He⁺ in an octant of a ball: local-energy bounds

In atomic units, H = −½∇² − 2/r acts in the 3D continuum region r < 1, 0 < θ < π/2, 0 < φ < π/2, with ψ = 0 at r = 1 and ψ = 0 on the flat part of the boundary. Bound E, the lowest level with the angular factor sin²θ cos θ sin 2φ, from both sides. Levels are counted within that sector.

Bounds, including intermediate ones, are rounded outwards (lower ones down, upper ones up). Gaps and shortfalls come from the printed numbers.

Removing the wall at r = 1 lowers every level, to the Coulomb level n = 3 + 1 = 4, so E ≥ −2²/(2·4²) = −0.1250. A share 0.072 of the kinetic energy holds −2/r above its level n = 4, −0.125/0.072. The other 0.928 sees the empty cavity, whose lowest level exceeds 24.41, so E ≥ 0.928·24.41 − 0.125/0.072 ≥ 20.91. The tangent 2/r ≤ (27/32)/r² + 32/27 turns the empty cavity's Bessel order 7/2 into 13/4. That function's first positive zero exceeds 6.685, so E ≥ 6.685²/2 − 32/27 ≥ 21.15.

The angular factor is an eigenfunction of the angular Laplacian with eigenvalue −12. Put r = x and write the radial function as r³ f(x). On 0 < x < 1,
  Hf = [−x f″ − 8f′ − 4f]/(2x).
The boundary condition is f(1) = 0. If f > 0 inside, E lies between the extremes of the local energy e = Hf/f (Barta). For e to stay finite, f needs f′(0) = −½f(0) (the cusp) and f″(1) = −8f′(1).

For f = a₀ + a₁x + a₂x² + a₃x³ that means a₀ + 2a₁ = 0, a₀ + a₁ + a₂ + a₃ = 0 and 4a₁ + 9a₂ + 15a₃ = 0, so f = 12 − 6x − 19x² + 13x³ = (1 − x)(12 + 6x − 13x²). Then e = (183 + 26x)/(12 + 6x − 13x²), which is least near x = 0.16 and greatest at x = 1, so 14.8 ≤ E ≤ 41.8.

Degree 4 allows:
  f = (1 − x)(4 + 2x − 9x² + 4x³) = 4 − 2x − 11x² + 13x³ − 4x⁴,
  f′ = −2 − 22x + 39x² − 16x³,
  f″ = −22 + 78x − 48x²,
  2x·Hf = 206x − 346x² + 124x³ + 16x⁴,
  e = (103 − 70x − 8x²)/(4 + 2x − 9x² + 4x³).
Expand both polynomials in x^j(1 − x)^(3 − j):
j | numerator | denominator | ratio
0 | 103 | 4 | 25.75
1 | 239 | 14 | 17.07
2 | 161 | 7 | 23.00
3 | 25 | 1 | 25.00
The denominators are positive, so f has no other zero and e is a weighted mean of the ratios. Rows 1 and 0 prove 17.07 ≤ E ≤ 25.75. Subdivision sharpens that to 20.29 ≤ E ≤ 25.75, with e least near x = 0.47.

Degree 8 does better:
  f = (1 − x)(40 + 20x − 70x² − 32x³ + 59x⁴ + 18x⁵ − 36x⁶ + 10x⁷) = 40 − 20x − 90x² + 38x³ + 91x⁴ − 41x⁵ − 54x⁶ + 46x⁷ − 10x⁸,
  f′ = −20 − 180x + 114x² + 364x³ − 205x⁴ − 324x⁵ + 322x⁶ − 80x⁷,
  f″ = −180 + 228x + 1092x² − 820x³ − 1620x⁴ + 1932x⁵ − 560x⁶,
  2x·Hf = 1700x − 780x² − 4156x³ + 2096x⁴ + 4376x⁵ − 4292x⁶ + 1016x⁷ + 40x⁸,
  e = (850 + 460x − 1618x² − 570x³ + 1618x⁴ − 528x⁵ − 20x⁶)/(40 + 20x − 70x² − 32x³ + 59x⁴ + 18x⁵ − 36x⁶ + 10x⁷).
Expand both polynomials in x^j(1 − x)^(7 − j):
j | numerator | denominator | ratio
0 | 850 | 40 | 21.250
1 | 6410 | 300 | 21.367
2 | 18992 | 890 | 21.339
3 | 27990 | 1318 | 21.237
4 | 22108 | 1031 | 21.443
5 | 9476 | 443 | 21.391
6 | 2118 | 99 | 21.394
7 | 192 | 9 | 21.333
Rows 3 and 4, rounded outwards, prove 21.236 ≤ E ≤ 21.444. Subdivision sharpens that to 21.250 ≤ E ≤ 21.386, with e least at x = 0.

The next level in the sector is Δ ≈ 29.2 higher. Polynomials fitted to flatten e about a numerical solution's energy, checked exactly, give:
degree | lower | upper | gap/Δ | seconds
5 | 20.0 | 22.5 | 0.086 | 0.007
7 | 21.30 | 21.43 | 0.0045 | 0.01
9 | 21.3670 | 21.3697 | 9.2e-5 | 0.01
11 | 21.368356 | 21.368399 | 1.5e-6 | 0.02
14 | 21.368377520 | 21.368377547 | 9.2e-10 | 0.02

At E ≈ 21.37 the eigenfunction's series begins 1 − 0.5x − 2.26x² + 1.01x³ + 2.11x⁴ − 0.863x⁵, and f/40 begins 1 − 0.5x − 2.25x² + 0.95x³ + 2.28x⁴ − 1.03x⁵. The printed f of degree 8 has ⟨r⟩ ≈ 0.6808, against 0.6806 for the eigenfunction (both uncertified). Its bounds are 0.0047 Δ apart, while its mean energy is only 2.9e-7 Δ above E (from unrounded values). The comparison bounds fall short of the best upper bound by 0.74 Δ (free atom), 0.016 Δ (shared kinetic energy) and 0.0075 Δ (inverse-square tangent).

The sector's lowest level of H + gr² is concave in g, with slope ⟨r²⟩. Local-energy bounds put it above 21.8470 at g = 1, above 20.8877 at g = −1 and below 21.3684 at g = 0. The two chords give 0.4786 ≤ ⟨r²⟩ ≤ 0.4807.